Weighted clusters for the transverse-field Ising model on a partly diamond-decorated Union Jack lattice, J = (1, 1, −0.3, 0.3), h = 0.5

Spins 1/2 with Pauli matrices X, Y, Z sit on the infinite Union Jack lattice with each bond of one kind replaced by a bonded pair of sites, each joined to both its ends. Its 2D cell has ten sites (A, B, C1 to C8), and A(1,0) is A shifted by (1,0) cells. Each cell's 22 bonds form four symmetry classes:
class 1, J₁ = 1: A–A(1,0), A–A(0,1) (original bonds, making a connected net)
class 2, J₂ = 1: A–C1, A–C2, A–C3, A–C4, A–C5, A–C6, A–C7, A–C8 (making eight-arm stars)
class 3, J₃ = −0.3: B–C1(0,−1), B–C2, B–C3(1,−1), B–C4, B–C5(0,−1), B–C6(1,−1), B–C7(1,0), B–C8(1,0) (making eight-arm stars)
class 4, J₄ = 0.3: C1–C5, C2–C4, C3–C6, C7–C8 (making dimers)
H = Σ J ZᵢZⱼ − h Σ Xᵢ counts each bond once, with h = 0.5. Bound the ground-state energy per site, e.

Bounds are rounded outwards (lower ones down, upper ones up). Gaps and percentages come from the printed numbers.

Let z₁, z₂, z₃, z₄ be the means of ⟨ZZ⟩ over each class and x(A), x(B), x(C) those of ⟨X⟩ over each letter's sites. Then e = 0.2 z₁ + 0.8 z₂ − 0.24 z₃ + 0.12 z₄ − 0.05 x(A) − 0.05 x(B) − 0.4 x(C). A site's X term anticommutes with its half of its bonds, of norm 6 at an A site, 1.2 at a B site and 0.8 at a C site. Their squares add, so e ≥ −(1/10)√(0.5² + 6²) − (1/10)√(0.5² + 1.2²) − (4/5)√(0.5² + 0.8²) ≥ −1.4868.

Any state bounds e from above. These repeat a unit along the given cell vectors, perhaps with commuting or disjoint gates on top, so that interval arithmetic can evaluate them on the infinite lattice.
optimized unit | repeated by | e ≤
20 unentangled spins | (1,1) (1,−1) | −1.0556
20 spins with 44 commuting gates exp(−iθSᶻSᶻ), one a bond, in local axes | (1,1) (1,−1) | −1.0638
two 10-site clusters | (1,1) (1,−1) | −1.0584
two 10-site clusters joined by three 4-site gates | (1,1) (1,−1) | −1.0615

For Anderson's cluster bound, spread one cell's total couplings, 2 for z₁, 8 for z₂, −2.4 for z₃, 1.2 for z₄, −0.5 for x(A), −0.5 for x(B) and −4 for x(C), over the matching terms in a cluster, to make an operator W. Averaged over its symmetry copies, ⟨W⟩ = 10e in the ground state, so e ≥ λ/10 for its lowest eigenvalue λ. The weights can be tuned, and other terms added with weights that cancel over equivalent places, since neither changes that average. These are five of 38 clusters tried with tuned weights, each the best trade-off of bound and simplicity in its size range, except IV, picked as a weaker contrast:
I, a pentagon with two of its 24 neighbours: A, C2, B, C1(0,−1), A(0,−1), C4, C5(0,−1)
II, a pentagon with four of its 24 neighbours: A, C2, B, C1(0,−1), A(0,−1), C4, C5(0,−1), A(1,0), A(1,−1)
III, a triangle with five of its seven neighbours and three further sites: C1, C5, B(0,1), A, A(1,0), A(0,1), A(1,1), C2(0,1), C3(1,0), C4(0,1), C6(1,0)
IV, a triangle with seven of its eleven neighbours and one further site: A, C1, C5, B(0,1), A(1,0), A(0,1), A(1,1), C2, C3, C4, C6
V, B with its eight neighbours and four further sites: B, C2, C4, C1(0,−1), C5(0,−1), C7(1,0), C8(1,0), C3(1,−1), C6(1,−1), A, A(1,0), A(0,−1), A(1,−1)

The table has certified lower bounds on e, with the number of free weights in brackets. The gap is from a row's best bound to the best trial state's energy, relative to that energy's magnitude, 1.0638.
cluster | sites | bonds by class | equal weights | tuned weights | added pair terms | added three-site terms | gap | seconds
I | 7 | 1+4+4+2 | −1.0667 | none free | none free | none free | 0.27% | 0.1
II | 9 | 4+4+4+2 | −1.0673 | −1.0664 (3) | −1.0664 (13) | −1.0663 (64) | 0.24% | 1
III | 11 | 4+6+6+3 | −1.0998 | −1.0655 (7) | −1.0654 (33) | not run | 0.15% | 2
IV | 11 | 4+6+2+3 | −1.2319 | −1.2207 (6) | −1.0674 (24) | −1.0673 (84) | 0.33% | 18
V | 13 | 4+8+8+4 | −1.0647 | none free | none free | not run | 0.085% | 1

Number the sites of I from 1 to 7. Equal weights put 2 for z₁ on 1–5; 2 for z₂ on 1–2, 1–6, 4–5, 5–7; −0.6 for z₃ on 2–3, 3–4, 3–6, 3–7; 0.6 for z₄ on 2–6, 4–7; −0.25 for x(A) on 1, 5; −0.5 for x(B) on 3; −1 for x(C) on 2, 4, 6, 7. Interval Cholesky factorization proves W ≥ −10.6670, so e ≥ −1.0667.

The best lower bound is the table's entry for V with equal weights, whose certificate isn't printed. So −1.0647 ≤ e ≤ −1.0638.

Retuning cluster III, without added terms, at other values of h gives these bounds, beside some of its uncertified means:
h | e ≥ | x(A) | x(B) | x(C)
0.1 | −0.8968 | 0.01 | 0.99 | 0.17
0.3 | −0.9649 | 0.03 | 0.96 | 0.42
0.7 | −1.1877 | 0.09 | 0.95 | 0.69
0.9 | −1.3250 | 0.14 | 0.96 | 0.76
1.3 | −1.6299 | 0.25 | 0.97 | 0.85
Used as a trial state at another h, the original ground state has energy e + (−0.1 x(A) − 0.1 x(B) − 0.8 x(C))(h − 0.5), which can't be below that row's bound. Since e ≤ −1.0638, h = 0.7 gives 0.1 x(A) + 0.1 x(B) + 0.8 x(C) ≤ (−1.1877 + 1.0638)/(−0.2) ≤ 0.620 and h = 0.3 gives 0.1 x(A) + 0.1 x(B) + 0.8 x(C) ≥ (−0.9649 + 1.0638)/0.2 ≥ 0.494.